Casimir inequalities for the spin-½ Heisenberg double comb

Each cell n ∈ ℤ has spins aₙ, bₙ and cₙ of length ½ (ħ = 1), and

H = Σₙ [bₙ·bₙ₊₁ + aₙ·bₙ + bₙ·cₙ].

Bound the ground-state energy per cell, e, in exact rationals by adding angular momenta.

Bounds and percentage ranges are rounded outwards (lower ends down, upper ends up), but a fraction's decimal after ≈ is rounded to the nearest. The gap and percentages come from the printed bounds.

Averaged over n, let x = ⟨bₙ·bₙ₊₁⟩ and y = ⟨aₙ·bₙ + bₙ·cₙ⟩/2, so that e = x + 2y. A block here is two groups of spins, with one coupling inside each and one between them. The pairs in a group of total length A add up to [A(A + 1) − Σs(s + 1)]/2, and groups of lengths A ≥ B have a scalar product in [−B(A + 1), AB]. A block's lowest level, averaged over its images under the lattice's symmetries, is a linear inequality on the means, and a linear program combines these.

Single bonds give x ≥ −3/4 and y ≥ −3/4, so e ≥ −3/4 − 3/2 = −9/4 = −2.25.

Blocks of three spins:
- b₁·(c₁ + b₂) ≥ −½×(1 + 1), so x + y ≥ −1 (the last optimum had −3/2).
- b₁·(a₁ + c₁) ≥ −½×(1 + 1), so y ≥ −1/2 (was −3/4).
Then e = (x + y) + y ≥ −1 − 1/2 = −3/2 = −1.5. An optimal point is x = −1/2, y = −1/2.

Blocks of four spins:
- b₁·(a₁ + c₁ + b₂) ≥ −½×(3/2 + 1), so x + 2y ≥ −5/4 (was −3/2).
Then e = (x + 2y) ≥ −5/4 = −1.25. An optimal point is x = −5/12, y = −5/12. Such blocks of five or six gain nothing in x and y alone.

All two-group blocks of up to six among seven consecutive spins (ordered a₁, b₁, c₁, a₂, …), with 10 unknowns, stay at −5/4.

From above, take products of blocks in which two groups at full length are coupled to their least total spin. The projection theorem gives the moments, and a bond between blocks has their product. Periods of 1, 2 and 3 cells were searched.
- Single spins, repeated every two cells: point a₁, c₁, b₂ up and b₁, a₂, c₂ down. Then x = −1/4 and y = −1/4, so e ≤ −3/4 = −0.75.
- Pairs: nothing lower was found.
- Up to five spins, repeated every two cells: couple a₁ + c₁ (spin 1) with b₁ to total spin ½, pointing up, so that, for example, ⟨a₁·b₁⟩ = −1/2, ⟨aᶻ₁⟩ = 1/3 and ⟨bᶻ₁⟩ = −1/6; likewise a₂ + c₂ with b₂, pointing down. Then x = −1/36 and y = −1/2, so e ≤ −37/36 ≈ −1.0278.

Numerically, locally translation-invariant density matrices on 11 spins certify e ≥ −1.146 (0.7 s for the best cluster tried), and a matrix-product state of bond dimension 32 certifies e ≤ −1.134 (1 s). The gap between the rational bounds −5/4 and −37/36 is 0.222, about 20% of |e| ≈ 1.134. By the numerical bounds, the rational lower bound's own error is 46 to 53% of that gap.

The matrix-product state has x = −0.218 and y = −0.458 (uncertified).

With coupling J on the y bonds, e = x + 2Jy. Other blocks then matter too:
- b₂·(b₁ + b₃) ≥ −½×(1 + 1), so x ≥ −1/2.
- b₂·(b₁ + a₂ + b₃) ≥ −½×(3/2 + 1), so 2x + y ≥ −5/4.
- b₂·(b₁ + a₂ + c₂ + b₃) ≥ −½×(2 + 1), so x + y ≥ −3/4.

J | optimal x, y | e ≥
0 to 1/2 | −1/2, −1/4 | −1/2 − (1/2)J
1/2 to 4 | −1/4, −1/2 | −1/4 − J